A particle in a floor plan of four rectangles

A · ·
B C D

The columns are 4, 2 and 3 wide, and the rows, from the top, 1 and 2 high. Bound the lowest eigenvalue λ of the continuum −∇² in the lettered region, with ψ = 0 on its walls. How is the kinetic energy shared between the directions?

Bounds, including the ranges in percent, are rounded outwards (lower ones down, upper ones up). Gaps and those ranges come from the printed bounds.

Enlarging the region lowers λ, so the enclosing 9×3 box gives λ ≥ π²(1/81 + 1/9) ≥ 1.218. Rounding it into a disc of the same area 22 also lowers it (Faber–Krahn), so λ ≥ 2.4048²π/22 ≥ 0.8258. Along a wall-to-wall chord of length ℓ, the kinetic energy is at least π²/ℓ² per unit probability. Summed over the axis-parallel chords through a point, 1/ℓ² is 1/81 + 1/9 = 10/81 in B; 1/16 + 1/9 = 25/144 in A; 1/81 + 1/4 = 85/324 in C and D. So λ ≥ 10π²/81 ≥ 1.218.

The inscribed 4×3 rectangle AB gives λ ≤ 25π²/144 ≤ 1.714. A better trial state mixes the normalized ground states of two rectangles, each extended by zero: u₁ on AB (4×3, level 1.714) and u₂ on BCD (9×2, level 2.590). Where they overlap, (∫uᵢuⱼ, ∫∇uᵢ·∇uⱼ) is (0.422, 0.515) for u₁u₂. These are rounded to the safe side, and ψ = 5u₁ + u₂ has ∫ψ² ≥ 30.22 and ∫|∇ψ|² ≤ 50.59, so λ ≤ 1.675.

Hersch's method gives each shared edge its own number p, and adds p∫ψ² over that edge to the energy on one side and −p∫ψ² on the other, which changes nothing in total. Each rectangle then separates into intervals with these Robin coefficients at their ends (∞ at walls), and λ is at least the lowest rectangle's level. The table gives each interval's two coefficients and its ground state, with rounded constants and coordinates measured within the rectangle, and adds up the exact levels, each rounded down.

rectangle | x ends: ground state | y ends: ground state | level ≥
A | (∞, ∞): sin(πx/4) | (−0.67, ∞): sin(0.963(1−y)) | 0.616 + 0.927 = 1.543
B | (∞, 0.96): sin(0.639x) | (∞, 0.67): sin(1.07y) | 0.407 + 1.136 = 1.543
C | (−0.96, 0.96): exp(−0.96x) | (∞, ∞): sin(πy/2) | −0.922 + 2.467 = 1.545
D | (−0.96, ∞): sinh(0.954(3−x)) | (∞, ∞): sin(πy/2) | −0.910 + 2.467 = 1.557

Hence λ ≥ 1.543, set by A and B. Subdividing tightens this. Each row below uses the optimal p on its grid for the lower bound, and Rayleigh–Ritz with piecewise biquadratic functions for the upper one. Graded parts grow as 1:3:5:… from both ends.

parts per side | numbers p | functions | lower | upper | gap/upper | time
1 | 3 | 7 | 1.544 | 1.627 | 5.1% | 6 ms
2 equal | 22 | 45 | 1.557 | 1.605 | 3.0% | 10 ms
4 equal | 108 | 217 | 1.573 | 1.597 | 1.5% | 30 ms
8 equal | 472 | 945 | 1.583 | 1.594 | 0.69% | 50 ms
8 graded | 472 | 945 | 1.5882 | 1.5928 | 0.29% | 50 ms
16 graded | 1968 | 3937 | 1.5911 | 1.5926 | 0.094% | 0.2 s

The certificate's 1.543 closes 87% of the gap between the chords' 1.218 and the upper bound 1.5926.

Let T be the ground state's kinetic energy along the x axis. Multiplying that term by t is the same as dividing lengths along the axis by √t, and the new level is at most 1.5926 + (t − 1)T.

t | lower | upper | hence
0.25 | 1.2353 | 1.2359 | T ≤ 0.477
0.64 | 1.4286 | 1.4301 | T ≤ 0.456
0.81 | 1.5068 | 1.5087 | T ≤ 0.452
1.21 | 1.6781 | 1.6810 | T ≥ 0.407
1.44 | 1.7692 | 1.7726 | T ≥ 0.401
4 | 2.4942 | 2.5006 | T ≥ 0.300

With 1.5911 ≤ λ ≤ 1.5926, T is 25% to 29% of λ along x (the best trial state has 27.1%).